Smearing bounds for a quantum plasma of two species

Point charges Z fill space on a rigid background of charge density −3/(4πr_s³), with Coulomb forces, in Hartree units. We bound the ground-state energy per particle, ε, at r_s = 0.03, 0.2, 2 and 4.

Species | Fixed share | Z | Mass | Statistics
A | 0.9 | 2 | 1 | Bose
B | 0.1 | 4 | 8 | Fermi, one flavour

Bounds are rounded outwards (lower ones down, upper ones up) unless marked ≈, and each species' trial energy is rounded up. Gaps come from the printed numbers.

Following Lieb and Narnhofer, smear each charge over a radius R, with a share Q(y) of it within yR. By Newton's theorem that lowers the repulsion, and with the self-energies Z²α/R added the electrostatic energy is positive. Here α = (1 + ∫₀¹Q²/y² dy)/2. The background costs ZβR²/(2r_s³) more, with β = ∫₀¹y² dQ. The best R = r_s∛(Zα/β) bounds the potential energy by −cZ^(5/3)/r_s, where c = (3/2)∛(α²β).

(a) The density ∝ y²(1 + 3y)(1 − y⁵) has Q = (11/18)y⁵ + (55/36)y⁶ − (11/36)y¹⁰ − (5/6)y¹¹, so Q²/y² = (121/324)y⁸ + (605/324)y⁹ + (3025/1296)y¹⁰ − (121/324)y¹³ − (1265/648)y¹⁴ − (275/108)y¹⁵ + (121/1296)y¹⁸ + (55/108)y¹⁹ + (25/36)y²⁰. Then 2α = 1 + 121/2916 + 121/648 + 275/1296 − 121/4536 − 253/1944 − 275/1728 + 121/24624 + 11/432 + 25/756 = 7371199/6205248, and β = 55/126 + 55/48 − 55/216 − 55/78 = 24475/39312. So ∛(α/β) = 0.9844 and c ≤ 0.9051.

(b) The density ∝ y³(1 + 4y³)(1 − y⁴) has Q = (195/238)y⁶ + (260/119)y⁹ − (117/238)y¹⁰ − (180/119)y¹³, so Q²/y² = (38025/56644)y¹⁰ + (50700/14161)y¹³ − (22815/28322)y¹⁴ + (67600/14161)y¹⁶ − (9360/2023)y¹⁷ + (13689/56644)y¹⁸ − (93600/14161)y²⁰ + (21060/14161)y²¹ + (32400/14161)y²⁴. Then 2α = 1 + 38025/623084 + 25350/99127 − 1521/28322 + 67600/240737 − 520/2023 + 13689/1076236 − 31200/99127 + 10530/155771 + 1296/14161 = 402881648/352198231, and β = 585/952 + 2340/1309 − 195/476 − 156/119 = 7137/10472. So ∛(α/β) = 0.9432 and c ≤ 0.9096.

(c) The density ∝ y²(1 + 2y³)(1 − y²) has Q = (28/15)y⁵ − (4/3)y⁷ + (7/3)y⁸ − (28/15)y¹⁰, so Q²/y² = (784/225)y⁸ − (224/45)y¹⁰ + (392/45)y¹¹ + (16/9)y¹² − (2968/225)y¹³ + (49/9)y¹⁴ + (224/45)y¹⁵ − (392/45)y¹⁶ + (784/225)y¹⁸. Then 2α = 1 + 784/2025 − 224/495 + 98/135 + 16/117 − 212/225 + 49/135 + 14/45 − 392/765 + 784/4275 = 22450448/18706545, and β = 4/3 − 28/27 + 28/15 − 14/9 = 82/135. So ∛(α/β) = 0.9960 and c ≤ 0.9038.

The uniform ball has α = β = 3/5 and c = 9/10, the best of these. Here ⟨Z^(5/3)⟩ = 0.9 × 3.17480 + 0.1 × 10.0794 = 3.86526, which one radius for all would raise to ∛(⟨Z²⟩²⟨Z⟩) = ∛(5.2² × 2.2) = 3.90370. Ideal Fermi seas bound the kinetic energy by (0.1 × 0.0279249)/r_s² ≈ 0.00279249/r_s². From above, fermions take the best of a Fermi sea and a polarized determinant of Gaussians on a bcc lattice while bosons take a Bogoliubov state or a bcc crystal of Gaussians. The species are either mixed but independent, or apart in neutral domains, and the table has each one's energy per particle.

r_s | 0.03 | 0.2 | 2 | 4
ε ≥, uniform balls of one radius | −114.1 | −17.50 | −1.756 | −0.8782
ε ≥, (a) | −113.6 | −17.43 | −1.749 | −0.8745
ε ≥, (b) | −114.1 | −17.51 | −1.758 | −0.8788
ε ≥, (c) | −113.4 | −17.40 | −1.747 | −0.8732
ε ≥, uniform balls with R ∝ ∛Z | −112.9 | −17.33 | −1.739 | −0.8696
A mixed | −22.1 (Bogoliubov) | −4.40 (Bogoliubov) | −0.658 (crystal) | −0.4254 (crystal)
B mixed | −84.2 (crystal) | −20.51 (crystal) | −2.398 (crystal) | −1.2224 (crystal)
ε ≤, mixed | −28.3 | −6.01 | −0.832 | −0.5051
A apart | −23.3 (Bogoliubov) | −4.67 (Bogoliubov) | −0.680 (crystal) | −0.4458 (crystal)
B apart | −97.2 (sea) | −33.29 (crystal) | −4.139 (crystal) | −2.1248 (crystal)
ε ≤, apart | −30.6 | −7.53 | −1.025 | −0.6137
best gap/(0.9⟨Z^(5/3)⟩/r_s) | 71% | 56% | 41% | 29%